27 + 2 unequal charges on the sphere S³ with the Coulomb repulsion 1/r

29 classical particles lie on the unit sphere in ℝ⁴: 27 of kind A with charge q = 1 and 2 of kind B with charge q = 4. A pair at chord distance r has the energy qq′ times 1/r. Enclose the lowest total energy E₀.

Bounds are rounded outwards (lower ones down, upper ones up). Unless stated otherwise, gaps come from the printed bounds, and shares of the gap are rounded so that they add up.

With t = x·y = 1 − r²/2, two unit charges have f(t) = 1/(2 − 2t)^(1/2). The zonal polynomials of S³ are P₁ = t, P₂ = (4t² − 1)/3, P₃ = 2t³ − t, P₄ = (16t⁴ − 12t² + 1)/5, … By the addition theorem, Σ_ij z_i z_j P_k(t_ij) ≥ 0 for any weights z.

First take z = q. Then any h = Σ c_k P_k ≤ f with c₁, c₂, … ≥ 0 gives E₀ ≥ [1225c₀ − 59h(1)]/2, as Σq = 35 and Σq² = 59. That is the Delsarte–Yudin problem for M = 1225/59 ≈ 20.763 equal particles. If their low multipoles vanished, a particle's partners would have Σ t^j = M⟨t^j⟩ − 1, with the uniform average ⟨t^j⟩, that is −1, 4.1907, −1, 1.5953, −1, 0.6221, … The best h of degree m touches f at the nodes t of their Gauss or Radau rule, with weights w, and proves 29.5 Σ w f. The table uses the unrounded t and w.
m | t (w) | f(t) | lower bound
1 | −0.051 (19.76) | 0.6899 | 402.1
2 | −1 (3.73), 0.170 (16.04) | 0.5000, 0.7762 | 422.1
3 | −0.555 (8.92), 0.365 (10.84) | 0.5670, 0.8871 | 432.93
4 | −1 (1.07), −0.398 (9.48), 0.418 (9.21) | 0.5000, 0.5980, 0.9271 | 434.91
5 | −0.937 (1.46), −0.373 (9.25), 0.423 (9.05) | 0.5081, 0.6034, 0.9308 | 435.02

A single h touches f at the same t for all pairs, whatever their charges. Instead give pairs of the kinds a and b their own h_ab = c_ab + Σ G_k[a, b] P_k ≤ f. If the matrices G_k are positive semidefinite, each multipole term T_k = ½ Σ_ij q_i q_j G_k[a_i, a_j] P_k(t_ij) is nonnegative, and E is a constant plus Σ_pairs qq′(f − h_ab) + Σ T_k. A certificate of degree 4, checked in interval arithmetic, is
h_AA = 0.80149 + 0.5221 P₁ + 0.3455 P₂ + 0.1957 P₃ + 0.0708 P₄
h_AB = 0.78374 + 0.4541 P₁ + 0.2442 P₂ + 0.0952 P₃ + 0.0164 P₄
h_BB = 0.76368 + 0.395 P₁ + 0.1727 P₂ + 0.0464 P₃ + 0.0038 P₄
The G_k pass an exact positivity test, with determinants 2.3×10⁻⁵, 3.4×10⁻⁵, 1.7×10⁻⁵, 8.0×10⁻⁸. The constant is qq′c_ab for each pair, less ½q² Σ_k G_k[a, a] for each particle:
E₀ ≥ 351 × 0.80149 + 216 × 0.78374 + 16 × 0.76368 − 13.5 × 1.1341 − 16 × 0.6179 = 437.63296.

Semidefinite programs give the best certificates. The middle columns are the dual optimum's nearest shell with at least 0.05 partners, as t (partners), and are uncertified.
degree | A around A | A around B | B around B | lower bound | seconds
1 | −0.011 (26) | −0.103 (27) | −0.205 (1) | 402.6 | 0.09
2 | 0.23 (21.02) | 0.083 (21.93) | −0.089 (1) | 422.9 | 0.1
4 | 0.532 (10.63) | 0.231 (17.7) | −0.078 (0.16) | 437.67 | 0.2
5 | 0.573 (8.94) | 0.295 (13.54) | −0.032 (1) | 439.087 | 0.3
6 | 0.58 (8.43) | 0.316 (13.6) | 0.018 (0.3) | 439.332 | 0.3
10 | 0.583 (8.25) | 0.316 (14.07) | −0.667 (0.25) | 439.356 | 0.6
18 | 0.583 (8.22) | 0.317 (14.12) | −0.664 (0.34) | 439.360 | 1.1

The best of 800 numerical descents has its nearest pairs in these ranges (up to four in a row).
pairs | t (partners) | energy of all such pairs
A around A | 0.69 to −0.5 (21.26), −0.63 to −0.94 (4.74) | 272.026
A around B | 0.38 to 0.28 (12.5), 0.21 to 0.17 (1), −0.14 to −0.19 (1), −0.28 to −0.38 (12.5) | 159.581
B around B | −1 (1) | 8.002
So 439.360 ≤ E₀ ≤ 439.609. Relative to the correlation energy (the 55.26 saved over random positions), the gap is 8.3% with a single h of degree 5, and with matrices 67% at degree 1, 30% at 2, 3.5% at 4, 0.94% at 5, 0.50% at 6, 0.46% at 10 and 0.45% at 18.

From unrounded values, the last gap comes from f − h on AA pairs (34%), T₅ (19%), T₆ (14%), f − h on AB pairs (10%) and other terms, each no larger (23% in all). In the degree-18 certificate, the top eigenvectors of G₁, G₂, …, times the charges, weight a B 3.36, 2.56, 1.54, 0.37, −0.83, −1.87 times as much as an A, against the charge ratio 4.